H in a harmonic well and in an electric field of 0.2: finding a lower bound with a short, complete proof

An electron moves at distance r from a nucleus of charge 1 fixed at the origin. A harmonic trap centred on the origin has frequency 0.4 along z and 0 across. An electric field of 0.2 is parallel to z. E is the ground-state energy. In atomic units
  H = −∇²/2 + V, with V = −1/r + z/5 + 2z²/25.
A large variational calculation gives a computed E, which guides the searches but is not used in the proofs. The task is to prove a lower bound without a basis set, and to find an upper bound.

The configurations are |z| ≤ r. The lowest state is unique and has no nodes, so it is a function of r and z. With Δ = ∇²,
  |∇r|² = 1, |∇z|² = 1, ∇r·∇z = z/r, Δr = 2/r, Δz = 0.

The local energy of φ = exp(−S) is
  W = Hφ/φ = V + ΔS/2 − |∇S|²/2.
For any state ψ of this form, integration by parts gives ⟨ψ|H − W|ψ⟩ = ∫|∇ψ − ψ∇φ/φ|²/2 ≥ 0, so E ≥ inf W (Barta's inequality). Here S must be finite inside the region. It may have cusps, but no kink across a surface, which would add a delta function to W. To be checked by hand, the proof must be short, so allow at most 25 terms in the numerator of W minus a constant, as one fraction in r and z. Limits are for ε → 0⁺. Proved bounds are rounded outwards.

A beam search adds simple terms to S one at a time, within that limit, with constants sized from the variational calculation. At each step it keeps up to three forms of S, judged by their gap to the computed E and the length of the numerator, and in all it tries about 80. The steps below retrace the start of the winning form, and show in hindsight that all but the last fall short of the final bound. Each new term is compared with others that are picked afterwards, from those that do clearly worse, or from the best few of those that are too long for the search.

Start with S = αr + βz, for which
  W = (α − 1)/r − α²/2 − β²/2 − αβz/r + z/5 + 2z²/25.
A search over simple configurations finds a few that bound inf W from above.
  At r = ε, z = ε (at the origin, along +z), εW tends to C₁ = α − 1, which must not be negative.
  At r = 1/ε + 1, z = −1 (far away, at 90° to +z), W tends to W₁ = −α²/2 − β²/2 − 3/25.
So inf W ≤ W₁ + C₁ = −α²/2 − β²/2 + α − 28/25 = −31/50 − (α − 1)²/2 − β²/2. Whatever the coefficients, that is at most −0.62.

Some candidates for a term γf, with all the coefficients optimized (computed):
  f | terms in the numerator | best γ | inf W
  z³/(3 + r) | 27 | no gain (meaning under about 1% of what is left to gain)
  z² | 6 | 0.051 | −0.580
  z²/(2 + r²) | 33 | no gain
  ln(2 + r + z) | 16 | 0.15 | −0.593
Another candidate within the limit, ln(3 + r − z), does better at this step. But the winning form has f = z², for which Δf = 2, so that S = αr + βz + γz².
The winning form has one more term, ln(2 + r − z), which raises inf W to about −0.509 (computed). But no short proof is found beyond this step, so stop here.
This step's optimum has α ≈ 1.01, β ≈ 0.158 and γ ≈ 0.0511. To leave room to round the coefficients, aim for E ≥ −0.6.

Round the coefficients to fractions one at a time, optimizing the rest again. Repeat with larger denominators, and keep the shortest proof found. With S = r + z/8 + z²/24,
  ∂S/∂r = 1
  ∂S/∂z = 1/8 + z/12
  ΔS = 2/r + 1/12
Multiply W + 0.6 by D = 28800r, which is positive, one part at a time:
  D(V + 0.6) = −28800 + 17280r + 5760rz + 2304rz²
  DΔS/2 = 28800 + 1200r
  D|∇S|²/2 = 14400r + 1200z(3 + 2z) + 25r(3 + 2z)²
    = 14625r + 3600z + 300rz + 2400z² + 100rz²
  N = D(W + 0.6) = 3855r − 3600z + 5460rz − 2400z² + 2204rz²
First put r = v + w and z = v, with v ≥ 0 and w ≥ 0. Then
  N = 255v + 3855w + 3060v² + 5460vw + 2204v³ + 2204v²w
For the remaining configurations put r = v + w and z = −v, with v ≥ 0 and w ≥ 0. Then
  N = 7455v + 3855w − 7860v² − 5460vw + 2204v³ + 2204v²w
Rounding each coefficient down gives N ≥ 100Q, where
  Q = 74v + 38w − 79v² − 55vw + 22v³ + 22v²w = 16v(2 − v)² + (15v + 56w)(4 − 3v)²/24 + 2w/3 + vw + 3v³/8 + v²w
In the final forms, every term is a product of squares and of factors that are nonnegative in the allowed ranges, so W ≥ −0.6 everywhere, and E ≥ −0.6.

For an upper bound, try ψ = P exp(−S), with S = αr and P a polynomial. With the parameters optimized (computed), a constant polynomial gives −0.429.
For one more term in it, eight candidates are tried. The best, and a few of those that do clearly worse, would give:
  z²: −0.438
  z: −0.470
  r: −0.432
  r²: −0.432
Keep z.

Take S = 12r/11 and P = 4 − z. By the variational principle E ≤ ⟨WP² + |∇P|²/2⟩/⟨P²⟩, where ⟨X⟩ is the mean of X with weight exp(−2S). Here
  W = V + ΔS/2 − |∇S|²/2 = 1/(11r) − 72/121 + z/5 + 2z²/25
  P² = 16 − 8z + z²
  |∇P|²/2 = 1/2
Averaged over directions, z → 0, z² → r²/3, z³ → 0 and z⁴ → r⁴/5. The radial integral has the weight r², with r from 0 to ∞. Every integrand is then a polynomial times an exponential, and ∫rⁿ exp(−kr) = n!/kⁿ⁺¹. This gives ⟨1/r⟩ = 12/11, ⟨z/r⟩ = 0, ⟨z²/r⟩ = 11/24, ⟨z⟩ = 0, ⟨z²⟩ = 121/144, ⟨z³⟩ = 0 and ⟨z⁴⟩ ≈ 3.177.
With the exact means, ⟨P²⟩ = 2425/144 and ⟨WP² + |∇P|²/2⟩ ≈ −7.907, which proves E ≤ −0.469.

Together, −0.6 ≤ E ≤ −0.469, a window of 0.131.